Casimir inequalities for the spin-½ Heisenberg strip of corner-sharing triangles with pendant spins

Each cell n ∈ ℤ has spins aₙ, bₙ and cₙ of length ½ (ħ = 1), and

H = Σₙ [2 (aₙ·bₙ + bₙ·aₙ₊₁ + aₙ·aₙ₊₁) + 3 bₙ·cₙ].

Bound the ground-state energy per cell, e, in exact rationals by adding angular momenta.

Bounds and percentage ranges are rounded outwards (lower ends down, upper ends up). The gap and percentages come from the printed bounds.

Averaged over n, let x = ⟨aₙ·bₙ + bₙ·aₙ₊₁⟩/2, y = ⟨aₙ·aₙ₊₁⟩ and z = ⟨bₙ·cₙ⟩, so that e = 4x + 2y + 3z. A block here is two groups of spins, with one coupling inside each and one between them. The pairs in a group of total length A add up to [A(A + 1) − Σs(s + 1)]/2, and groups of lengths A ≥ B have a scalar product in [−B(A + 1), AB]. A block's lowest level, averaged over its images under the lattice's symmetries, is a linear inequality on the means, and a linear program combines these.

Single bonds give x ≥ −3/4, y ≥ −3/4 and z ≥ −3/4, so e ≥ −3 − 3/2 − 9/4 = −27/4 = −6.75.

Blocks of three spins:
- (a₁ + b₁ + a₂)² ≥ 3/4 (spin ½ or more) puts its three pairs' sum at or above (3/4 − 3×3/4)/2, so 2x + y ≥ −3/4 (the last optimum had −9/4).
Then e = 2(2x + y) + 3z ≥ −3/2 − 9/4 = −15/4 = −3.75. An optimal point is x = −1/8, y = −1/2, z = −3/4. Such blocks of four, five or six gain nothing in x, y and z alone.

Bring in the uncoupled p = ⟨aₙ·cₙ + cₙ·aₙ₊₁⟩/2, which must cancel in the end:
- With a₁ + c₁ + a₂ of length ½ or 3/2, 3 b₁·(a₁ + c₁ + a₂) + a₁·c₁ + a₁·a₂ + c₁·a₂ is at least −9/4 − 3/4 = −3 or −15/4 + 3/4 = −3, so 6x + y + 3z + 2p ≥ −3.
- (a₁ + b₁ + c₁)² ≥ 3/4 (spin ½ or more) puts its three pairs' sum at or above (3/4 − 3×3/4)/2, so x + z + p ≥ −3/4.
- a₂·(a₁ + a₃) ≥ −½×(1 + 1), so y ≥ −1/2.
- With a₁ + a₂ of length 0 or 1, −2 c₁·(a₁ + a₂) + a₁·a₂ is at least 0 − 3/4 = −3/4 or −1 + 1/4 = −3/4, so y − 4p ≥ −3/4.
Then e = (1/3)(6x + y + 3z + 2p) + 2(x + z + p) + y + (2/3)(y − 4p) ≥ −1 − 3/2 − 1/2 − 1/2 = −7/2 = −3.5. An optimal point is x = −1/16, y = −1/2, z = −3/4, p = 1/16.

All two-group blocks of up to six among seven consecutive spins (ordered a₁, b₁, c₁, a₂, …), with 13 unknowns, stay at −7/2. The uncoupled p was picked with hindsight, by trying subsets of the means in this program's certificate.

From above, take products of blocks in which two groups at full length are coupled to their least total spin. The projection theorem gives the moments, and a bond between blocks has their product. Periods of 1, 2 and 3 cells were searched.
- Single spins, repeated every cell: point a₁, c₁ up and b₁ down. Then x = −1/4, y = 1/4 and z = −1/4, so e ≤ −5/4 = −1.25.
- Pairs, repeated every two cells: couple a₁ with a₂ to a singlet, so that ⟨a₁·a₂⟩ = −3/4; likewise b₁ with c₁; likewise b₂ with c₂. Then x = 0, y = (−3/4 + 0)/2 = −3/8 and z = −3/4, so e ≤ −3.
- Up to five spins: nothing lower was found.

Numerically, locally translation-invariant density matrices on 11 spins certify e ≥ −3.338 (1 s for the best cluster tried), and a matrix-product state of bond dimension 32 certifies e ≤ −3.265 (1 s). The gap between the rational bounds −7/2 and −3 is 0.500, about 15% of |e| ≈ 3.265. By the numerical bounds, the rational lower bound's own error is 32 to 47% of that gap.

The matrix-product state has x = −0.071, y = −0.408, z = −0.722 and p = 0.057 (uncertified). Its excess over −7/2, which includes its own error, is the sum of each inequality's slack times its multiplier:

inequality | slack | multiplier | product
6x + y + 3z + 2p ≥ −3 | 0.114 | 1/3 | 0.038
x + z + p ≥ −3/4 | 0.014 | 2 | 0.028
y ≥ −1/2 | 0.092 | 1 | 0.092
y − 4p ≥ −3/4 | 0.114 | 2/3 | 0.076

These products, from the rounded means, add up to 0.234.